Effective mass along ∇x from the ground state's density, in a tetragonal lattice with space group P4cc

In the infinite continuum, H = −∇² + (∇²√ρ)/√ρ has ground state √ρ, where

ρ = 1 − 0.15 C₁ + 0.2 C₂ − 0.5 C₃
C₁ = cos x + cos y
C₂ = sin 2z
C₃ = sin 2x sin y cos z − sin x sin 2y cos z

The coordinates are the phases of the reciprocal basis vectors, in which ∇² = ∂x² + ∂y² + 1.5∂z². For small k along ∇x the lowest band is φ|k|². Bound φ = m/m*, which is also a mean-field condensate's superfluid fraction at this density.

Bounds and percentage ranges are rounded outwards (lower limits down, upper ones up). Percentages come from the printed numbers.

For periodic u, the state √ρ exp(iκ(x + u)) has energy κ²J, where J = ⟨ρ|∇(x + u)|²⟩ is a mean over the cell. The best u is exact to order κ², so φ = min J. Subdividing the cell proves 0.13 ≤ ρ ≤ 1.87, so φ ≥ 0.13. By Cauchy–Schwarz, any conserved current also gives a lower bound. A uniform one gives φ ≥ 1/⟨1/ρ⟩ ≥ 0.86, and straight streamlines (Leggett) the mean of each line's harmonic mean, φ ≥ 0.90. At fixed x, ρ averages to 1 − 0.15 cos x, so the best u(x) gives the harmonic mean of that, φ ≤ 0.989.

Any u has a residual r = ∇·ρ∇(x + u), and correcting it would lower J by exactly ⟨r (−∇·ρ∇)⁻¹ r⟩. Replacing ρ there by its extremes puts the minimum between J − R/0.13 and J − R/1.87, where R = ⟨r (−∇²)⁻¹ r⟩. These 29 waves are needed, with −∇²f = tf:

wave | t | mean square
f₁ = sin x | 1 | 1/2
f₂ = cos 2x sin y cos z | 6.5 | 1/8
f₃ = cos x sin 2y cos z | 6.5 | 1/8
f₄ = sin x cos y | 2 | 1/4
f₅ = cos x sin y cos z | 3.5 | 1/8
f₆ = sin 2x | 4 | 1/2
f₇ = sin 2y cos z | 5.5 | 1/4
f₈ = cos 2x sin y sin z | 6.5 | 1/8
f₉ = cos x sin 2y sin z | 6.5 | 1/8
f₁₀ = sin x sin 2z | 7 | 1/4
f₁₁ = sin x cos y cos 2z | 8 | 1/8
f₁₂ = cos 2x sin 2y cos z | 9.5 | 1/8
f₁₃ = sin 3x cos y | 10 | 1/4
f₁₄ = sin 2x cos 2z | 10 | 1/4
f₁₅ = sin x cos 3y | 10 | 1/4
f₁₆ = cos 3x sin y cos z | 11.5 | 1/8
f₁₇ = cos x sin 3y cos z | 11.5 | 1/8
f₁₈ = sin 4x | 16 | 1/2
f₁₉ = sin 3x cos y cos 2z | 16 | 1/8
f₂₀ = sin x cos 3y cos 2z | 16 | 1/8
f₂₁ = sin 3x cos 3y | 18 | 1/4
f₂₂ = cos 2x sin y sin 3z | 18.5 | 1/8
f₂₃ = cos x sin 2y sin 3z | 18.5 | 1/8
f₂₄ = sin 4x cos 2y | 20 | 1/4
f₂₅ = sin 2x cos 4y | 20 | 1/4
f₂₆ = sin 4x cos 2z | 22 | 1/4
f₂₇ = sin 3x cos 3y cos 2z | 24 | 1/8
f₂₈ = sin 4x cos 2y cos 2z | 26 | 1/8
f₂₉ = sin 2x cos 4y cos 2z | 26 | 1/8

∇x·∇C₁ = −f₁, ∇x·∇C₂ = 0 and ∇x·∇C₃ = 2 f₂ − f₃. So u = 0 has r = 0.15 f₁ − f₂ + 0.5 f₃ and R = 0.15²×(1/2)/1 + 1²×(1/8)/6.5 + 0.5²×(1/8)/6.5 ≈ 0.035288, giving 0.728 ≤ φ ≤ 0.982, which gains nothing from below. Next vary u in f₁, f₂ and f₃.

−∇·(C₁∇f₁) = f₄ + f₆
−∇·(C₂∇f₁) = f₁₀
−∇·(C₃∇f₁) = −(1/2) f₅ + f₁₂ − (3/2) f₁₆
−∇·(C₁∇f₂) = (9/4) f₅ + (15/4) f₁₂ + (17/4) f₁₆
−∇·(C₂∇f₂) = (7/4) f₈ + (19/4) f₂₂
−∇·(C₃∇f₂) = (1/8) f₄ + (1/2) f₁₁ − (5/8) f₁₃ − (5/8) f₁₅ + f₁₈ − f₁₉ − f₂₀ + (9/8) f₂₁ − (5/4) f₂₄ + (11/8) f₂₆ + (3/2) f₂₇ − (13/8) f₂₈
−∇·(C₁∇f₃) = (9/4) f₅ + (11/4) f₇ + (15/4) f₁₂ + (17/4) f₁₇
−∇·(C₂∇f₃) = (7/4) f₉ + (19/4) f₂₃
−∇·(C₃∇f₃) = (1/8) f₄ − (1/4) f₆ + (1/2) f₁₁ + (5/8) f₁₃ − (5/8) f₁₄ − (5/8) f₁₅ + f₁₉ − f₂₀ − (9/8) f₂₁ + (5/4) f₂₅ − (3/2) f₂₇ + (13/8) f₂₉

With coefficients c₁, c₂ and c₃, J = 1 − 0.15 c₁ + 0.25 c₂ − 0.125 c₃ + 0.5 c₁² + 0.8125 c₂² + 0.8125 c₃². Near its minimum, u = 0.15 f₁ − 0.15 f₂ + 0.08 f₃ has J ≈ 0.9647 and
r = −0.025 f₂ − 0.02 f₃ + 0.018125 f₄ − 0.061125 f₅ + 0.0125 f₆ + 0.033 f₇ + 0.0525 f₈ − 0.028 f₉ − 0.03 f₁₀ − 0.0175 f₁₁ + 0.035625 f₁₂ + 0.071875 f₁₃ − 0.025 f₁₄ + 0.021875 f₁₅ − 0.208125 f₁₆ + 0.051 f₁₇ − 0.075 f₁₈ + 0.115 f₁₉ + 0.035 f₂₀ − 0.129375 f₂₁ + 0.1425 f₂₂ − 0.076 f₂₃ + 0.09375 f₂₄ + 0.05 f₂₅ − 0.103125 f₂₆ − 0.1725 f₂₇ + 0.121875 f₂₈ + 0.065 f₂₉.
Then R ≈ 0.00225 (its largest parts being 21% from f₁₆, 10% from f₂₁ and 7.8% from f₁₈), so 0.947 ≤ φ ≤ 0.964. The best u has the symmetry of ∇x·∇ρ, and all such waves up to a cutoff give:

symmetrized waves in u | J ≤ | φ ≥ | φ ≤ | width/(1 − φ) | time
15 with t ≤ 6.5 | 0.965 | 0.949 | 0.964 | 39% | 5 ms
33 with t ≤ 11 | 0.965 | 0.950 | 0.964 | 37% | 1 ms
75 with t ≤ 19 | 0.9629 | 0.9572 | 0.9625 | 14% | 6 ms
167 with t ≤ 33.5 | 0.96205 | 0.96111 | 0.96198 | 2.3% | 3 ms
368 with t ≤ 57.5 | 0.96190 | 0.96172 | 0.96189 | 0.45% | 21 ms

So 1.03961 ≤ m*/m ≤ 1.03981. The table's percentages take 1 − φ as 0.03811. Second order in ρ − 1 gives 1 − 0.035288, which is provably too high, by 7.4% to 7.9% of 1 − φ. Along ∇z, φ lies in [0.9626, 0.9628], so that direction is lighter.

Changing the modulation gives:

ρ | second order | certified φ
1 − 0.075 C₁ + 0.1 C₂ − 0.25 C₃ | 0.9912 | [0.9910, 0.9911]
1 + 0.2 C₂ − 0.5 C₃ | 0.9760 | [0.9739, 0.9741]
1 − 0.15 C₁ − 0.5 C₃ | 0.9647 | [0.9623, 0.9624]
1 − 0.15 C₁ + 0.2 C₂ | 0.9888 | [0.9885, 0.9886]